Moment hierarchy for the spin-1/2 XXZ model on the diamond-decorated body-centred cubic lattice, J = (1, 1), Δ = 0.5

Spins 1/2 with Pauli matrices X, Y, Z sit on the infinite body-centred cubic lattice with every bond replaced by a bonded pair of sites, each joined to both its ends. Its 3D cell has nine sites (A, B1 to B8), and B1(1,0,0) is B1 shifted by (1,0,0) cells. Each cell's 20 bonds form two symmetry classes:
class 1, J₁ = 1: A–B1, A–B1(1,0,0), A–B2, A–B2(−1,−1,−1), A–B3, A–B3(0,0,1), A–B4, A–B4(0,1,0), A–B5, A–B5(0,0,1), A–B6, A–B6(0,1,0), A–B7, A–B7(1,0,0), A–B8, A–B8(−1,−1,−1) (making a connected net)
class 2, J₂ = 1: B1–B7, B2–B8, B3–B5, B4–B6 (making dimers)
H = Σ J (XᵢXⱼ + YᵢYⱼ + Δ ZᵢZⱼ) counts each bond once, with Δ = 0.5. Bound the ground-state energy per site, e.

Bounds and proved ranges are rounded outwards (lower ends down, upper ends up), and a tiny safety margin can shift even round values. Gaps and percentages come from the printed numbers.

Let t₁, t₂ be the means of ⟨XX + YY⟩ over each class and z₁, z₂ those of ⟨ZZ⟩ over each class. Then e = (16/9)t₁ + (4/9)t₂ + (8/9)z₁ + (2/9)z₂. Averaged over spin rotations about z, a bond has ⟨XX⟩ = ⟨YY⟩ = t/2. Squares give a first bound. Products are symmetrized, so that anticommuting strings cancel, and a string outside H is bounded by ±1.
Call A site 0 and B1, B2, B3, B4, B5, B6, B7, B8, B1(1,0,0), B3(0,0,1), B4(0,1,0), B5(0,0,1), B6(0,1,0), B7(1,0,0), B2(−1,−1,−1), B8(−1,−1,−1) sites 1 to 16, with T₁ = X₀X₁+X₀X₂+X₀X₃+X₀X₄+X₀X₅+X₀X₆+X₀X₇+X₀X₈+X₀X₉+X₀X₁₀+X₀X₁₁+X₀X₁₂+X₀X₁₃+X₀X₁₄+X₀X₁₅+X₀X₁₆+Y₀Y₁+Y₀Y₂+Y₀Y₃+Y₀Y₄+Y₀Y₅+Y₀Y₆+Y₀Y₇+Y₀Y₈+Y₀Y₉+Y₀Y₁₀+Y₀Y₁₁+Y₀Y₁₂+Y₀Y₁₃+Y₀Y₁₄+Y₀Y₁₅+Y₀Y₁₆ and T₂ = Z₀Z₁+Z₀Z₂+Z₀Z₃+Z₀Z₄+Z₀Z₅+Z₀Z₆+Z₀Z₇+Z₀Z₈+Z₀Z₉+Z₀Z₁₀+Z₀Z₁₁+Z₀Z₁₂+Z₀Z₁₃+Z₀Z₁₄+Z₀Z₁₅+Z₀Z₁₆. For V = 26.34 + T₁ + 0.84 T₂,
  0 ≤ V² = 693.7956 + 52.68 T₁ + 44.2512 T₂ + T₁² + 1.68 T₁T₂ + 0.7056 T₂².
On average T₁ = 16t₁, T₂ = 16z₁, T₁² ≤ 480 + 16t₂ − 32z₁, T₁T₂ = −16t₁ and T₂² ≤ 240 + 16z₂, so 816t₁ + 16t₂ + 676.0192 z₁ + 11.2896 z₂ ≥ −1343.1396.
Call B1 site 0 and A, A(−1,0,0), B7 sites 1 to 3, with T₁ = X₀X₁+X₀X₂+Y₀Y₁+Y₀Y₂, T₂ = X₀X₃+Y₀Y₃, T₃ = Z₀Z₁+Z₀Z₂ and T₄ = Z₀Z₃. For V = 2.73 + 0.79 T₁ + T₂ + 0.42 T₃ + 0.73 T₄,
  0 ≤ V² = 7.4529 + 4.3134 T₁ + 5.46 T₂ + 2.2932 T₃ + 3.9858 T₄ + 0.6241 T₁² + 1.58 T₁T₂ + 0.6636 T₁T₃ + 1.1534 T₁T₄ + T₂² + 0.84 T₂T₃ + 1.46 T₂T₄ + 0.1764 T₃² + 0.6132 T₃T₄ + 0.5329 T₄².
On average T₁ = 2t₁, T₂ = t₂, T₃ = 2z₁, T₄ = z₂, T₁² ≤ 8 − 4z₁, T₁T₂ = 2t₁, T₁T₃ = −2t₁, T₁T₄ = 0, T₂² = 2 − 2z₂, T₂T₃ = 0, T₂T₄ = −t₂, T₃² ≤ 4, T₃T₄ = 2z₁ and T₄² = 1, so 10.4596 t₁ + 4t₂ + 3.3164 z₁ + 1.9858 z₂ ≥ −15.6842.
Multiplying by 1963/2500000 and 0.108 and adding gives e ≥ −2.74853 + R, with the remainder R = 0.00742 t₁ − 0.00012 t₂ − 0.0001 z₁ − 0.00111 z₂ (rounded away from zero). Since t₁ ≥ −2, t₂ ≤ 2, z₁ ≤ 1 and z₂ ≤ 1, R ≥ −0.01629. So e ≥ −2.7649.

Any state bounds e from above. These repeat a unit along the given cell vectors, perhaps with commuting or disjoint gates on top, so that interval arithmetic can evaluate them on the infinite lattice.
optimized unit | repeated by | e ≤
nine unentangled spins | (1,0,0) (0,1,0) (0,0,1) | −1.3333
nine spins with 20 commuting gates exp(−iθSᶻSᶻ), one a bond, in local axes | (1,0,0) (0,1,0) (0,0,1) | −1.4652
one 16-site and one 11-site cluster | (1,1,3) (1,0,0) (0,1,0) | −1.4130
one 14-site and one 13-site cluster joined by three 4-site gates | (1,1,2) (1,0,0) (0,1,−1) | −1.4389

The matrix ⟨P†Q⟩ over any list of operators is positive semidefinite in every state. A ground state averaged over symmetries keeps its energy, so entries can be equated under translations and 96 point operations, and many vanish or coincide by spin symmetries and time reversal. Optimizing over the remaining entries, or moments, is a semidefinite program, whose dual certificate is verified in interval arithmetic. Lists are centred on A and B1, with 1 included, and reach is the sum of an operator's sites' distances from the centre, in bonds. For example, with A, B1, B2, B3 as sites 0 to 3, the matrix's real part includes
P \ Q | X₀ | X₁ | X₂ | iZ₀Y₂ | iZ₀Y₃
X₀ | 1 | (1/2)t₁ | (1/2)t₁ | (1/2)t₁ | (1/2)t₁
X₁ | (1/2)t₁ | 1 | ⟨X₁X₂⟩ | 0 | 0
X₂ | (1/2)t₁ | ⟨X₁X₂⟩ | 1 | −z₁ | 0
iZ₀Y₂ | (1/2)t₁ | 0 | −z₁ | 1 | ⟨X₁X₂⟩
iZ₀Y₃ | (1/2)t₁ | 0 | 0 | ⟨X₁X₂⟩ | 1

rung | operators added (how many at each centre) | moments | e ≥ | relative gap to −1.4652 | uncertified t₁, t₂, z₁, z₂ | seconds
1 | X, Y, Z to reach 1 (51+12); H's own bond strings to reach 1 (48+9) | 18 | −1.7103 | 17% | −0.70, −0.66, −0.17, −0.10 | <0.1
2 | X, Y, Z to reach 3 (411+138); H's own bond strings to reach 4 (120+141) | 444 | −1.6864 | 15% | −0.73, −0.34, −0.24, −0.12 | 0.7
3 | other Pauli strings on bonds to reach 4 (240+282) | 773 | −1.6727 | 14% | −0.75, −0.26, −0.22, −0.10 | 2
4 | X, Y, Z to reach 4 (489+654); H's own bond strings to reach 5 (456+225); other Pauli strings on bonds to reach 5 (912+450) | 1823 | −1.6721 | 14% | −0.75, −0.25, −0.23, −0.10 | 24

Starting from rung 3's −1.6727, each group of operators is either dropped or extended by one shell, and the extensions' gains were used to choose rung 4:
operators | e ≥ if dropped | next reach (how many) | moments | e ≥ if extended
X, Y, Z | −1.6864 | 4 (489+654) | 917 | −1.6722
H's own bond strings | −1.6793 | 5 (456+225) | 1181 | −1.6727
other Pauli strings on bonds | −1.6864 | 5 (912+450) | 1271 | −1.6723

Rung 4 raises the −2.7649 worked out above to −1.6721, with a separate certificate that isn't printed. So −1.6721 ≤ e ≤ −1.4652, which is 0.1319 to 0.3388 below the unentangled state's −1.3333. Minimizing and maximizing a mean under rung 3 and e ≤ −1.4652 bounds it too.
symmetry-averaged mean | rung 4, uncertified | best trial state | proved range
t₁ | −0.753 | −1.014 | −1.049 to −0.335
t₂ | −0.252 | 0.887 | −1.284 to 1.116
z₁ | −0.226 | −0.092 | not run
z₂ | −0.096 | 0.113 | −0.743 to 0.634
XX on A–A(1,0,0) (2 steps) | 0.341 | not run | −0.212 to 0.644
XX on A–B1(0,−1,0) (3 steps) | −0.318 | not run | −0.523 to 0.200
XX on A–B1(0,1,0) (3 steps) | −0.319 | not run | −0.533 to 0.079
XX on A–A(1,1,0) (4 steps) | 0.330 | not run | not run
XX on A–A(1,−1,0) (4 steps) | 0.330 | not run | not run

At other values of Δ, rung 3 and a state with commuting gates, its repeating unit and angles chosen afresh for each row, give these bounds, beside the rung's uncertified means:
Δ | e ≥ | e ≤ | relative gap | t₁ | t₂ | z₁ | z₂ | XX on A–A(1,0,0)
−0.1 | −1.5076 | −1.4325 | 5.2% | −1.01 | 0.63 | −0.12 | 0.29 | 0.47
0.1 | −1.5344 | −1.4351 | 6.9% | −0.94 | 0.36 | −0.17 | 0.22 | 0.41
0.3 | −1.5912 | −1.4463 | 10% | −0.83 | −0.02 | −0.21 | 0.04 | 0.36
0.7 | −1.7715 | −1.4912 | 19% | −0.69 | −0.39 | −0.26 | −0.19 | 0.31
0.9 | −1.8865 | −1.5235 | 24% | −0.64 | −0.43 | −0.29 | −0.22 | 0.29
1.3 | −2.1624 | −1.8999 | 14% | −0.55 | −0.42 | −0.40 | −0.14 | 0.23